Borromean windows of AABC and its parts, in Gaussian wells

Particles move in the three-dimensional continuum at zero total momentum, with H = Σkᵢpᵢ² + gΣxᵢⱼ v(rᵢⱼ), p = −i∇ and v(r) = −exp(−r²). Here k = ħ²/2m is 1 for A, 1 for B and 1/4 for C, and x is 0.8 for AA, 1 for AB, 0.53 for AC and 0 for BC. Like particles are bosons. For AAB, AAC, ABC and AABC, numbered as written, bound the critical g above which H has negative spectrum. Which can be bound while none of their parts is?

Bounds are rounded outwards (lower ones down, upper ones up), which can only narrow a proved window. The table's ratios come from the printed bounds, and are also rounded outwards.

Counting nodes at zero energy shows that p² + gv first binds at g₀ ∈ [2.684, 2.6841]. So a pair binds at g₀(kᵢ + kⱼ)/x, which is in [6.710, 6.711] for AA, [5.368, 5.369] for AB and [6.330, 6.331] for AC.
If the kinetic energy T is at least Σaᵢⱼpᵢⱼ², with each pᵢⱼ conjugate to rᵢⱼ, then H ≥ 0 for g ≤ g₀ min(a/x). The naive shares (kᵢ + kⱼ)/(number of bodies − 1) drop each pair's overall motion, and Hall and Post's (kᵢ + kⱼ)(mᵢ + mⱼ)/Σm do not. Better still, take a simplex with squared edges Dᵢⱼ, put (Dⱼₗ − Dᵢₗ)/2Dᵢⱼ of each spectator's pₗ into pᵢⱼ, match T whenever pᵢ = −pⱼ and the rest vanish, and tune D until a is nearly proportional to x. Shares and their equations are exact rationals, used unrounded, and decimals of a/x are rounded down. In the other direction, a trial state has negative energy above g = ⟨T⟩/⟨−Σxv⟩.

AAB. For AA and AB, the naive a/x = (5/4, 1) gives 2.684, and Hall and Post's (5/3, 4/3) gives 3.578. Edges D₁₂ = 23 and D₁₃ = 21 give p₁₂ = (p₁ − p₂)/2 and p₁₃ = (p₁ − p₃)/2 − (1/21)p₂. Matching needs
a₁₂ + 0.5998 a₁₃ ≈ 2
(1/4) a₁₂ + 1.2046 a₁₃ ≈ 2
so T ≈ 1.147 p₁₂² + 1.422 (p₁₃² + p₂₃²). Now a/x ≥ (1.433, 1.422), and nothing binds up to 3.816. A Gaussian with ⟨r²⟩ ≈ (3.19, 2.93) has ⟨T⟩ ≤ 2.991 and ⟨Σxv⟩ ≤ −0.5382, so its energy is negative from g = 5.558.

AAC. For AA and AC, the naive a/x = (5/4, 1.179) gives 3.164, and Hall and Post's (5/6, 1.965) gives only 2.236. Edges D₁₂ = 37 and D₁₃ = 28 give p₁₂ = (p₁ − p₂)/2 and p₁₃ = (p₁ − p₃)/2 − (9/56)p₂. Matching needs
a₁₂ + (1369/1568) a₁₃ = 2
(1/4) a₁₂ + (3497/3136) a₁₃ = 5/4
so T = (2381/1875) p₁₂² + (1568/1875) (p₁₃² + p₂₃²). Now a/x ≥ (1.587, 1.577), and nothing binds up to 4.232. A Gaussian with ⟨r²⟩ ≈ (3.52, 2.74) has ⟨T⟩ ≤ 2.185 and ⟨Σxv⟩ ≤ −0.3534, so its energy is negative from g = 6.183.

ABC. For AB and AC, the naive a/x = (1, 1.179) gives 2.684, and Hall and Post's (2/3, 1.965) gives only 1.789. Edges D₁₂ = 28, D₁₃ = 31 and D₂₃ = 39 give p₁₂ = (p₁ − p₂)/2 + (1/7)p₃, p₁₃ = (p₁ − p₃)/2 + (11/62)p₂ and p₂₃ = (p₂ − p₃)/2 + (1/26)p₁. Matching needs
a₁₂ + 0.1041 a₁₃ + 0.2130 a₂₃ ≈ 2
0.1276 a₁₂ + a₁₃ + 0.2899 a₂₃ ≈ 1.25
0.4133 a₁₂ + 0.4589 a₁₃ + a₂₃ ≈ 1.25
so T ≈ 1.894 p₁₂² + 1.007 p₁₃² + 0.005157 p₂₃². Now a/x ≥ (1.894, 1.899), and nothing binds up to 5.083. A Gaussian with ⟨r²⟩ ≈ (2.95, 3.11, 3.99) has ⟨T⟩ ≤ 2.178 and ⟨Σxv⟩ ≤ −0.2942, so its energy is negative from g = 7.404.

AABC. For AA, AB and AC, the naive a/x = (5/6, 2/3, 0.7861) gives 1.789, and Hall and Post's (5/7, 4/7, 1.684) gives only 1.533. Edges D₁₂ = 65, D₁₃ = 68, D₁₄ = 57 and D₃₄ = 70 give p₁₂ = (p₁ − p₂)/2, p₁₃ = (p₁ − p₃)/2 + (3/136)p₂ + (13/136)p₄, p₁₄ = (p₁ − p₄)/2 − (4/57)p₂ + (1/57)p₃ and p₃₄ = (p₃ − p₄)/2 − (11/140)(p₁ + p₂). Matching needs
a₁₂ + 0.4569 a₁₃ + 0.6502 a₁₄ ≈ 2
(1/4) a₁₂ + 1.2725 a₁₃ + 0.2405 a₁₄ + 0.3347 a₃₄ ≈ 2
(1/4) a₁₂ + 0.1690 a₁₃ + 1.1847 a₁₄ + 0.1776 a₃₄ ≈ 1.25
0.7095 a₁₃ + 0.5357 a₁₄ + a₃₄ ≈ 1.25
so T ≈ 0.9972 p₁₂² + 1.248 (p₁₃² + p₂₃²) + 0.6655 (p₁₄² + p₂₄²) + 0.008242 p₃₄². Now a/x ≥ (1.246, 1.247, 1.255), and nothing binds up to 3.344. A Gaussian with ⟨r²⟩ ≈ (3.05, 3.13, 2.77, 3.33) has ⟨T⟩ ≤ 3.619 and ⟨Σxv⟩ ≤ −0.7411, so its energy is negative from g = 4.884.

Sums of correlated Gaussians (their number and time in brackets) give upper bounds. A cluster also has negative spectrum once any part of it does, which gives the better upper bound 5.369 for ABC (from AB). The last column is the critical g relative to the g at which one of the cluster's pairs first binds, so it is at most 1.
cluster | critical g ≥ | ≤, small basis | ≤, large basis | ratio
AAB | 3.816 | 4.569 (8, 0.2 s) | 4.544 (32, 1.3 s) | [0.710, 0.847]
AAC | 4.232 | 5.086 (8, 0.2 s) | 5.064 (32, 1.0 s) | [0.668, 0.800]
ABC | 5.083 | 5.397 (8, 0.09 s) | 5.374 (32, 0.6 s) | [0.946, 1.000]
AABC | 3.344 | 4.201 (10, 0.3 s) | 4.172 (48, 4.4 s) | [0.622, 0.778]
AAB is bound with no bound part for 4.544 < g ≤ 5.368. AAC is bound with no bound part for 5.064 < g ≤ 6.330. For ABC no window below the pair's 5.368 is proved. AABC has negative spectrum before any pair does, but AAB is only excluded up to 3.816, so which of them binds first is undecided.